Counting the levels of a sum of two powers

In the continuum in three dimensions, H = −∇² + V(r) (ħ = 1, mass ½), with V(r) = r^(1/3) − 4/r. For E = 2.5, 2.2 and 1.7, limit the number N(ℓ) of levels below E with angular momentum ℓ, and the total Σ(2ℓ + 1)N(ℓ).

Limits and their constants are rounded outwards to the digits shown (lower ones down, upper ones up), before being turned into whole counts. The tables' limits and the percentages come from the printed numbers.

In t = ln r, N(ℓ) counts the levels of −d²/dt² − q below −λ², where λ = ℓ + ½ and q = r²(E − V). At E = 2.5, q = 4r + 2.5r² − r^(7/3), which peaks at r ≈ 12 and vanishes at 19.7. As q ≤ 78.33 ≤ 9.5², only ℓ ≤ 8 can count (Hardy). Each nodal interval needs its own share of ∫q₊^p dt, where q₊ = max(q, 0) (Bargmann for p = 1, otherwise Glaser–Martin–Grosse–Thirring):
∫q₊ dt ≈ 114.71, times 1/2, gives N ≤ 57.36/λ
∫q₊² dt ≈ 5912.4, times 3/16, gives N ≤ 1109/λ³
∫q₊⁴ dt ≈ 2.48015×10⁷, times 945/8192, gives N ≤ 2862000/λ⁷
∫√q₊ dt ≈ 21.179, times 2/π, gives N ≤ 13.49, as V is monotonic (Calogero–Cohn)
Solvable wells in t, with y ∝ r^b, give both limits. Morse's c + A(2y − y²) has ⌈(√A − √(λ² − c))/|b| − ½⌉ levels. Pöschl and Teller's c + Ay/(1 + y)² has ⌈(√(A + b²/4) − 2√(λ² − c))/b − ½⌉ levels. A negative count means none. Interval arithmetic proves:
(a) Aimed at ℓ = 0, y = (r/12)^(3/2) allows q ≥ 78(2y − y²), so N ≥ ⌈5.387 − 2λ/3⌉.
(b) Aimed at ℓ = 6, y = (r/11)⁴ allows q ≤ 33.69 + 200y/(1 + y)², so N ≤ ⌈3.071 − √(λ² − 33.69)/2⌉ for λ² > 33.69.
(c) Aimed at ℓ = 0, y = r/11 allows q ≤ 80(2y − y²), so N ≤ ⌈8.445 − λ⌉.
The table has the three integral limits that depend on λ, which are to be rounded down, and the lettered ones, which are to be rounded up. Then come the range that all the limits prove, Calogero and Cohn's included, and the true N from a validated node count.
ℓ | p=1 | p=2 | p=4 | (a) | (b) | (c) | proved | N
0 | 114.8 | 8880 | 367000000 | 5.05 | none | 7.95 | 6–8 | 6
1 | 38.3 | 329 | 168000 | 4.38 | none | 6.95 | 5–7 | 5
2 | 22.95 | 70.98 | 4690 | 3.72 | none | 5.95 | 4–6 | 5
3 | 16.4 | 25.9 | 445 | 3.05 | none | 4.95 | 4–5 | 4
4 | 12.8 | 12.2 | 76.6 | 2.38 | none | 3.95 | 3–4 | 3
5 | 10.5 | 6.67 | 18.8 | 1.72 | none | 2.95 | 2–3 | 2
6 | 8.83 | 4.04 | 5.84 | 1.05 | 1.61 | 1.95 | 2 | 2
7 | 7.65 | 2.63 | 2.15 | 0.38 | 0.70 | 0.95 | 1 | 1
8 | 6.75 | 1.81 | 0.90 | −0.28 | −0.03 | −0.05 | 0 | 0
The total, 164, is bracketed by 6 + 15 + 20 + 28 + 27 + 22 + 26 + 15 = 159 and 8 + 21 + 30 + 35 + 36 + 33 + 26 + 15 = 204. For ℓ ≤ 8, Bargmann alone allows 979, and all the integrals 464. Numerically, as λ rises from ½, N drops at λ ≈ 1.39, 2.67, 4.01, 5.38, 6.77 and 8.16. These have Σλ ≈ 28.38 and Σλ³ ≈ 1096, which are 49% and 99% of their Lieb–Thirring limits, 57.36 and 1109.

At E = 2.2, q = 4r + 2.2r² − r^(7/3), which peaks at r ≈ 9.0 and vanishes at 15.0. As q ≤ 45.72 ≤ 7.5², only ℓ ≤ 6 can count. The integrals are about 69.687, 2088.2, 2976300 and 16.862, so N ≤ 34.85/λ, 391.6/λ³, 343400/λ⁷ and 10.74.
(a) Aimed at ℓ = 4, y = (r/8.4)^(5/4) allows q ≥ −10.77 + 55(2y − y²), so N ≥ ⌈5.432 − 4√(λ² + 10.77)/5⌉.
(b) Aimed at ℓ = 0, y = (r/9)^(3/2) allows q ≥ 45(2y − y²), so N ≥ ⌈3.972 − 2λ/3⌉.
(c) Aimed at ℓ = 4, y = (r/8.1)³ allows q ≤ 12.42 + 144y/(1 + y)², so N ≤ ⌈3.532 − 2√(λ² − 12.42)/3⌉ for λ² > 12.42.
(d) Aimed at ℓ = 0, y = r/8.3 allows q ≤ 47(2y − y²), so N ≤ ⌈6.356 − λ⌉.
ℓ | p=1 | p=2 | p=4 | (a) | (b) | (c) | (d) | proved | N
0 | 69.7 | 3140 | 44000000 | 2.77 | 3.63 | none | 5.86 | 4–6 | 5
1 | 23.3 | 117 | 20100 | 2.54 | 2.97 | none | 4.86 | 3–5 | 4
2 | 13.94 | 25.1 | 563 | 2.13 | 2.30 | none | 3.86 | 3–4 | 3
3 | 9.96 | 9.14 | 53.4 | 1.59 | 1.63 | none | 2.86 | 2–3 | 2
4 | 7.75 | 4.30 | 9.19 | 0.97 | 0.97 | 1.67 | 1.86 | 1–2 | 2
5 | 6.34 | 2.36 | 2.26 | 0.30 | 0.30 | 0.72 | 0.86 | 1 | 1
6 | 5.37 | 1.43 | 0.71 | −0.40 | −0.37 | −0.10 | −0.14 | 0 | 0
The total, 75, is bracketed by 4 + 9 + 15 + 14 + 9 + 11 = 62 and 6 + 15 + 20 + 21 + 18 + 11 = 91.

At E = 1.7, q = 4r + 1.7r² − r^(7/3), which peaks at r ≈ 5.5 and vanishes at 9.53. As q ≤ 20.03 ≤ 4.5², only ℓ ≤ 3 can count. The integrals are about 32.795, 429.47, 117150 and 11.937, so N ≤ 16.40/λ, 80.53/λ³, 13520/λ⁷ and 7.60.
(a) Aimed at ℓ = 0, y = (r/5.2)^(5/4) allows q ≥ −0.03 + 19(2y − y²), so N ≥ ⌈2.987 − 4√(λ² + 0.03)/5⌉.
(b) Aimed at ℓ = 0, y = r/5.5 allows q ≤ 0.03 + 20(2y − y²), so N ≤ ⌈3.973 − √(λ² − 0.03)⌉.
ℓ | p=1 | p=2 | p=4 | (a) | (b) | proved | N
0 | 32.8 | 645 | 1740000 | 2.56 | 3.51 | 3–4 | 3
1 | 10.94 | 23.9 | 792 | 1.77 | 2.49 | 2–3 | 2
2 | 6.56 | 5.16 | 22.2 | 0.98 | 1.48 | 1–2 | 2
3 | 4.69 | 1.88 | 2.11 | 0.18 | 0.48 | 1 | 1
The total, 26, is bracketed by 3 + 6 + 5 + 7 = 21 and 4 + 9 + 10 + 7 = 30.